Limits on short-range order in an alloy on the square bilayer

The infinite square bilayer consists of the integer points (x, y, z) with z = 0 or 1, with metric R² = x² + y² + z². A fraction θ of the sites hold solute atoms (n = 1), and the rest host atoms (n = 0). Each symmetry class of pairs has a mean P = ⟨nᵢnⱼ⟩ and a Warren–Cowley parameter α = (P − θ²)/(θ − θ²).

class | R² | example | pairs per site
1 | 1 | (0,0,0) to (1,0,0), Δz = 0 | 2
1′ | 1 | (0,0,0) to (0,0,1), Δz = ±1 | 1/2
2 | 2 | (0,0,0) to (1,0,1), Δz = ±1 | 2

Bound α₂ from both sides, over all arrangements with (θ, α₁, α₁′) = (1/4, 0.75, 0), (1/2, −0.1, −1), (1/4, 0.3, 0.7), (1/4, −0.25, 0.35) or (2/5, 0.3, −0.25).

An inequality that holds in every state of a small cluster can be averaged over all the cluster's symmetry images. That makes it a linear constraint on the moments (θ, P₁, P₁′, P₂) in any configuration, periodic or not. Below, a, b, c, … are the values on a cluster's sites, in order, and brackets give the classes of their pairs. Coexisting domains of periodic structures attain any weighted mean of their moments.

For (1/4, 0.75, 0), P = (1 + 3α)/16.
Trivially P₁ ≥ 0, so α₁ ≥ −1/3. Let I be the pure host, with moments (0, 0, 0, 0). Let II be solute atoms only where x + y + z ≡ 0 mod 2 (4-site cell), with moments (1/2, 0, 0, 1/2). The mixture (1/2) I + (1/2) II attains it.
On the pair a (0,0,0), b (1,0,0) [in class 1], L₁ = ⟨b(1−a)⟩ = θ − P₁ ≥ 0.
P₁ = θ − L₁ ≤ 1/4, so α₁ ≤ 1. Let III be the pure solute, with moments (1, 1, 1, 1). The mixture (3/4) I + (1/4) III attains it.

Now fix α₁ = 0.75, so that P₁ = 13/64.
Trivially P₁′ ≥ 0, so α₁′ ≥ −1/3. Let IV be solute atoms only at (0,0,0), (0,1,0), (1,2,0), (1,0,1), (1,1,1), (0,2,1), (0,3,1), (1,3,1), with periods (2,2,0), (2,−2,0) (16-site cell), with moments (1/2, 1/4, 0, 1/4). Let V be solute atoms only where z ≡ 0 mod 2 (2-site cell), with moments (1/2, 1/2, 0, 0). The mixture (1/2) I + (3/16) IV + (5/16) V attains it.
On (0,0,0), (0,0,1) [in class 1′], L₂ = ⟨b(1−a)⟩ = θ − P₁′ ≥ 0.
P₁′ = θ − L₂ ≤ 1/4, so α₁′ ≤ 1. Let VI be solute atoms only where x + y ≡ 0 mod 2 (4-site cell), with moments (1/2, 0, 1/2, 0). The mixture (45/64) I + (3/32) VI + (13/64) III attains it.

Now fix α₁′ = 0, so that P₁ = 13/64 and P₁′ = 1/16.
On the right triangle a (0,0,0), b (1,0,0), c (0,0,1) [ab in class 1; ac in 1′; bc in 2], the integer N = b+c−a has ⟨N⟩ = θ and ⟨N²⟩ = 3θ − 2P₁ − 2P₁′ + 2P₂, so N(N−1) ≥ 0 gives L₃ = θ − P₁ − P₁′ + P₂ ≥ 0.
P₂ = P₁ + P₁′ + L₃ − θ ≥ 1/64, so α₂ ≥ −1/4. The mixture (33/64) I + (3/32) VI + (3/8) V + (1/64) III attains it.
On the sites of L₃, (a−b+c)(a−b+c−1) ≥ 0 gives L₄ = θ − P₁ + P₁′ − P₂ ≥ 0.
P₂ = θ − P₁ + P₁′ − L₄ ≤ 7/64, so α₂ ≤ 1/4. The mixture (9/16) I + (3/32) II + (9/32) V + (1/16) III attains it. These bounds on α₂ span 38% of a lone pair's range, −1/3 to 1.

For (1/2, −0.1, −1), P = (1 + α)/4, so P₁ = 9/40 and P₁′ = 0.
On the sites of L₃, (a+b+c−1)(a+b+c−2) ≥ 0 gives L₅ = 1 − 3θ + P₁ + P₁′ + P₂ ≥ 0.
P₂ = 3θ + L₅ − 1 − P₁ − P₁′ ≥ 11/40, so α₂ ≥ 1/10. The mixture (11/20) II + (9/20) V attains it.
P₂ = θ − P₁ + P₁′ − L₄ ≤ 11/40, so α₂ ≤ 1/10. The mixture (11/20) II + (9/20) V attains it. That forces α₂ = 1/10.

For (1/4, 0.3, 0.7), P = (1 + 3α)/16, so P₁ = 19/160 and P₁′ = 31/160.
P₂ = P₁ + P₁′ + L₃ − θ ≥ 1/16, so α₂ ≥ 0. The mixture (9/16) I + (21/80) VI + (9/80) V + (1/16) III attains it.
On the sites of L₃, (a+b−c)(a+b−c−1) ≥ 0 gives L₆ = θ + P₁ − P₁′ − P₂ ≥ 0.
P₂ = θ + P₁ − P₁′ − L₆ ≤ 7/40, so α₂ ≤ 3/5. The mixture (99/160) I + (9/80) II + (3/20) VI + (19/160) III attains it. These bounds on α₂ span 45% of a lone pair's range, −1/3 to 1.

For (1/4, −0.25, 0.35), P = (1 + 3α)/16, so P₁ = 1/64 and P₁′ = 41/320.
Trivially P₂ ≥ 0, so α₂ ≥ −1/3. Let VII be solute atoms only at (0,0,0), with periods (1,1,0), (1,−1,0) (4-site cell), with moments (1/4, 0, 0, 0). The mixture (23/80) I + (17/40) VII + (41/160) VI + (1/32) V attains it.
P₂ = θ + P₁ − P₁′ − L₆ ≤ 11/80, so α₂ ≤ 2/5. The mixture (33/64) I + (39/160) II + (9/40) VI + (1/64) III attains it. These bounds on α₂ span 55% of a lone pair's range, −1/3 to 1.

For (2/5, 0.3, −0.25), P = (4 + 6α)/25, so P₁ = 29/125 and P₁′ = 1/10.
Trivially P₂ ≥ 0, so α₂ ≥ −2/3. The mixture (8/125) I + (34/125) VII + (1/5) VI + (58/125) V attains it.
P₂ = θ − P₁ + P₁′ − L₄ ≤ 67/250, so α₂ ≤ 9/20. The mixture (3/10) I + (42/125) II + (33/125) V + (1/10) III attains it. These bounds on α₂ span 67% of a lone pair's range, −2/3 to 1.

The searches whose results were kept took under 0.01 s, with candidate clusters and inequalities already listed.